Onsager's lower bound for Au¹²⁺

The gold ion Au¹²⁺ has 67 electrons and a fixed nucleus, with H = Σᵢ(−½∇ᵢ² − 79/rᵢ) + W (continuum, nonrelativistic, atomic units), where W sums 1/rᵢⱼ over 2211 pairs. Bound its lowest energy E by replacing W with a one-electron potential.

Bounds are rounded outwards (lower ones down, upper ones up). Gaps and percentages come from the printed numbers.

The Hartree–Fock determinant [Kr] 4d¹⁰ 4f¹⁴ 5s² 5p⁵ ²P° gives E ≤ −17823. Its repulsion, 6255, is a spherical Hartree energy of 6586 less X = 331 for exchange and self-interaction. Dropping W leaves hydrogenic shells with 2, 8, 18, 32 and 7 electrons, so E ≥ −79²(2/2 + 8/8 + 18/18 + 32/32 + 7/50) ≥ −25838.

Smear each electron into a unit cloud ∝ exp(−|x − xᵢ|²/s²). By Newton's theorem two clouds repel by at most 1/rᵢⱼ, and the 67 clouds minus any screening charge σ have positive Coulomb energy, a square that we drop. If σ is a sum of Gaussians with charges q and radii a,

W ≥ Σᵢu(rᵢ) − D,  u(r) = Σq erf(r/√(a² + s²))/r − 1/(√(2π)s),  D = ΣΣqq′/√(π(a² + a′²)).

The electrons are now independent, so E is at least the sum of the 67 lowest levels of −½∇² − 79/r + u, less D. One Gaussian, with q = 53.7, a = 0.21 and s = 0.06, makes u = 53.7 erf(r/√0.0477)/r − 1/(0.06√(2π)) and D = 53.7²/(0.21√(2π)) ≤ 5478.22. Sturm counts bound the levels from below, per electron: 1s² −2850.64, 2s² −521.73, 2p⁶ −518.30, 3s² −129.95, 3p⁶ −124.36, 3d¹⁰ −112.10, 4s² −48.48, 4p⁶ −45.24, 4d¹⁰ −38.45, 5s² −28.92, 4f¹⁴ −28.08, 5p⁵ −27.55, so E ≥ −13323.21 − 5478.22 ≥ −18802.

Mean radii run from 0.019 to 1.0, so let each electron take, at each r, the allowed s that makes u largest. Each row refits the parameters (the first four rows start from the later ones), and its gap is measured from −17823.

Gaussians in σ | total charge | allowed widths | E ≥ | gap | gap/X | seconds
1 | 53.7 | 0.06 | −18802 | 979 | 2.96 | 0.7
5 | 67.04 | 0.048 | −18459 | 636 | 1.92 | 0.7
4 | 67 | 0.029, 0.096 | −18249 | 426 | 1.29 | 1
5 | 66.98 | 0.022, 0.051, 0.13 | −18195 | 372 | 1.12 | 1
1 | 52.2 | all | −18616 | 793 | 2.40 | 0.5
2 | 63.3 | all | −18185 | 362 | 1.09 | 0.6
3 | 65.3 | all | −18147 | 324 | 0.979 | 2
4 | 66.6 | all | −18143 | 320 | 0.967 | 3
5 | 66.9 | all | −18142 | 319 | 0.964 | 3

Of the first row's gap, more Gaussians alone remove 35%, free widths alone 19%, and both 67%.

With the single width 0.048, (q, a) = (0.84, 0.05), (5.6, 0.062), (15.7, 0.13), (31.2, 0.35), (13.7, 0.75) gives D ≤ 6188.14 and, per electron, the lower bounds 1s² −2790.09, 2s² −485.16, 2p⁶ −475.69, 3s² −123.00, 3p⁶ −115.85, 3d¹⁰ −99.62, 4s² −37.55, 4p⁶ −34.21, 4d¹⁰ −27.41, 5s² −18.17, 4f¹⁴ −18.07, 5p⁵ −16.99, so E ≥ −12270.67 − 6188.14 ≥ −18459.

The last row's (q, a) = (1.6, 0.018), (5.6, 0.051), (15.2, 0.13), (32.1, 0.35), (12.4, 0.76) gives D ≤ 6508.48 (the unrounded sum of self-energies near 56.7, 245, 709, 1174, 80.7 and cross terms near 187, 209, 165, 29.4, 688, 573, 103, 1475, 276, 537). At a few radii, with one term for each Gaussian and the smeared electron's self-energy last, adding the terms as rounded:

r | best s | u(r) | screened charge 79 − ru
0.01 | 0.013 | 76 + 119 + 131 + 103 + 18 − 31 = 416 | 74.8
0.03 | 0.018 | 48 + 106 + 128 + 103 + 18 − 22 = 381 | 67.6
0.1 | 0.039 | 16.0 + 54.5 + 106.8 + 100.2 + 18.3 − 10.2 = 285.6 | 50.4
0.3 | 0.091 | 5.3 + 18.7 + 50.3 + 81.2 + 17.4 − 4.4 = 168.5 | 28.5
1 | 0.34 | 1.60 + 5.60 + 15.20 + 31.98 + 11.29 − 1.17 = 64.50 | 14.5
3 | 1.3 | 0.53 + 1.86 + 5.06 + 10.68 + 4.11 − 0.31 = 21.93 | 13.2

Its lowest levels, beside those of the bare nucleus:

subshell | electrons | −79²/2n² | level ≥ | running sum
1s | 2 | −3121 | −2719.35 | −5438.70
2s | 2 | −780 | −465.59 | −6369.88
2p | 6 | −780 | −449.57 | −9067.30
3s | 2 | −347 | −117.24 | −9301.78
3p | 6 | −347 | −109.38 | −9958.06
3d | 10 | −347 | −94.34 | −10901.46
4s | 2 | −195 | −32.53 | −10966.52
4p | 6 | −195 | −29.04 | −11140.76
4d | 10 | −195 | −22.51 | −11365.86
4f | 14 | −195 | −13.62 | −11556.54
5s | 2 | −125 | −11.78 | −11580.10
5p | 5 | −125 | −10.50 | −11632.60

So E ≥ −11632.60 − 6508.48 ≥ −18142, and the gap of 319 is 1.8% of the upper bound's size and 5.1% of the repulsion. Deleting each Gaussian in turn, without refitting, costs 57, 329, 1040, 1460 and 89.

Evaluating each step in the determinant splits the gap (uncertified):

source | first row | last row
smearing | 408 | 138
square: clouds about their spherical mean | 240 | 177
square: that mean minus σ | 266 | 1
the rest: orbital relaxation, mesh and rounding | 65 | 3

The hole energy, u minus the potential of σ, stands in for exchange. Per electron:

orbital | ⟨r⟩ | s there | exchange | hole energy | ratio
1s | 0.019 | 0.015 | −27.7 | −42.2 | 1.5
2s | 0.081 | 0.033 | −11.4 | −19.9 | 1.7
2p | 0.068 | 0.030 | −11.3 | −22.0 | 1.9
3s | 0.20 | 0.064 | −5.74 | −10.4 | 1.8
3p | 0.19 | 0.062 | −5.61 | −11.0 | 2.0
3d | 0.17 | 0.057 | −5.43 | −11.5 | 2.1
4s | 0.45 | 0.13 | −3.03 | −5.45 | 1.8
4p | 0.45 | 0.13 | −2.87 | −5.47 | 1.9
4d | 0.46 | 0.13 | −2.57 | −5.33 | 2.1
4f | 0.47 | 0.13 | −2.11 | −4.95 | 2.3
5s | 0.96 | 0.32 | −1.01 | −2.26 | 2.2
5p | 1.0 | 0.34 | −0.870 | −2.14 | 2.5

Summed over the determinant's electrons, hole energies overshoot exchange by 29, 81, 102, 88 and 8.9 in shells n = 1, 2, 3, 4 and 5. The gap is 32 times the 5p orbital's binding energy, 9.82, far too coarse for ionization energies.